Quenched free energy of a disordered directed polymer on three lanes

A directed path runs along three lanes, and at each step stays, with weight x, or moves to an adjacent lane. It then gains the weight u, v or w of the lane it is in. Steps are independently of type A with (u, v, w) = (5, 1, 1), B with (u, v, w) = (1, 1, 5) or C with (u, v, w) = (1, 5, 1), with probabilities 1/2, 1/4 and 1/4, and x = 2 throughout. Bound γ = lim ⟨ln Z⟩/N = −βf per step.

Bounds are rounded outwards (lower ones down, upper ones up), as are the least and greatest ratios below. Gaps come from the printed numbers.

The state is the lane. From the old state (row) to the new (column), the transfer matrices are A = [10 1 0; 5 2 1; 0 1 2], B = [2 1 0; 1 2 5; 0 1 10] and C = [2 5 0; 1 10 1; 0 5 2].

By Jensen, averaging Z itself bounds γ from above: (1/2)A + (1/4)B + (1/4)C = [6 2 0; 3 4 2; 0 2 4] has the characteristic polynomial λ³ − 14λ² + 54λ − 48 and top eigenvalue 8, so γ ≤ 2.0795. Multiplying each type's matrix by some c > 0 only adds ⟨ln c⟩ to γ, but can improve this annealed bound (Morita). Annealing shifts the types' frequencies to 0.568, 0.148 and 0.284, and c = (7, 10, 6) counters that. It gives [86 27 0; 43 54 35; 0 27 70]/2, with eigenvalue 57.5061, and subtracting (1/2) ln 7 + (1/4) ln 10 + (1/4) ln 6 leaves γ ≤ 2.0554. Such weights on runs of 2 and 3 steps give 2.0380 and 2.0343. From below, ln Z is convex in the entries' logarithms, so each entry may be replaced by its geometric mean: [4.47214 1.49535 0; 2.23607 2.99070 1.49535; 0 1.49535 2.99070] has eigenvalue 5.9713, and γ ≥ 1.7869.

End the product of matrices with the column e = (1, 4, 1), which doesn't change γ. A step M after the k steps W multiplies Z by a weighted mean of the ratios of WMe's components to We's, whatever came earlier. So the mean logarithms of the least and greatest ratio bound γ.
k = 0: Ae = (14, 14, 6): 7/2 to 14; Be = (6, 14, 14): 7/2 to 14; Ce = (22, 42, 22): 21/2 to 22. So (3/4) ln(7/2) + (1/4) ln(21/2) ≤ γ ≤ (3/4) ln 14 + (1/4) ln 22, or 1.527 ≤ γ ≤ 2.753.
k = 1: AAe = (154, 104, 26): 13/3 to 11; ABe = (74, 72, 42): 36/7 to 7; ACe = (262, 216, 86): 43/3 to 131/7; BAe = (42, 72, 74): 36/7 to 7; BBe = (26, 104, 154): 13/3 to 11; BCe = (86, 216, 262): 43/3 to 131/7; CAe = (98, 160, 82): 41/11 to 49/11; CBe = (82, 160, 98): 41/11 to 49/11; CCe = (254, 464, 254): 232/21 to 127/11. So 1.763 ≤ γ ≤ 2.219.
k = 2: AAAe = (1644, 1004, 156): 6 to 822/77; AABe = (812, 556, 156): 58/11 to 6; AACe = (2836, 1828, 388): 194/13 to 1418/77; ABAe = (492, 428, 220): 110/21 to 246/37; ABBe = (364, 492, 412): 182/37 to 206/21; ABCe = (1076, 1124, 740): 538/37 to 370/21; ACAe = (1140, 892, 324): 162/43 to 570/131; ACBe = (980, 828, 356): 490/131 to 178/43; ACCe = (3004, 2452, 972): 486/43 to 11.466; BAAe = (412, 492, 364): 182/37 to 206/21; BABe = (220, 428, 492): 110/21 to 246/37; BACe = (740, 1124, 1076): 538/37 to 370/21; BBAe = (156, 556, 812): 58/11 to 6; BBBe = (156, 1004, 1644): 6 to 822/77; BBCe = (388, 1828, 2836): 194/13 to 1418/77; BCAe = (356, 828, 980): 490/131 to 178/43; BCBe = (324, 892, 1140): 162/43 to 570/131; BCCe = (972, 2452, 3004): 486/43 to 11.466; CAAe = (828, 1220, 572): 286/41 to 414/49; CABe = (508, 836, 444): 254/49 to 222/41; CACe = (1604, 2508, 1252): 626/41 to 802/49; CBAe = (444, 836, 508): 254/49 to 222/41; CBBe = (572, 1220, 828): 286/41 to 414/49; CBCe = (1252, 2508, 1604): 626/41 to 802/49; CCAe = (996, 1780, 964): 482/127 to 498/127; CCBe = (964, 1780, 996): 482/127 to 498/127; CCCe = (2828, 5148, 2828): 11.094 to 11.134. The unrounded ratios give 1.873 ≤ γ ≤ 2.123.

Gaps are relative to the plain annealed bound's excess over the last row's midpoint, 0.0473.
k | sequences | γ ≥ | γ ≤ | gap | time
2 | 27 | 1.873 | 2.123 | 529% | <0.01 s
3 | 81 | 1.953 | 2.084 | 277% | <0.01 s
4 | 243 | 1.992 | 2.061 | 146% | <0.01 s
5 | 729 | 2.011 | 2.048 | 78% | <0.01 s
6 | 2,187 | 2.021 | 2.041 | 42% | 0.01 s
7 | 6,561 | 2.0267 | 2.0365 | 21% | 0.03 s
8 | 19,683 | 2.0294 | 2.0345 | 11% | 0.1 s
10 | 177,147 | 2.0315 | 2.0330 | 3.2% | 0.9 s

The periodic chain ABCA = [1790 576 294; 1640 604 360; 910 400 278] grows at 1.9577 per step, below γ. Long pure stretches, with eigenvalues 10.5901, 10.5901 and 6 + √26, give 2.3717, above γ.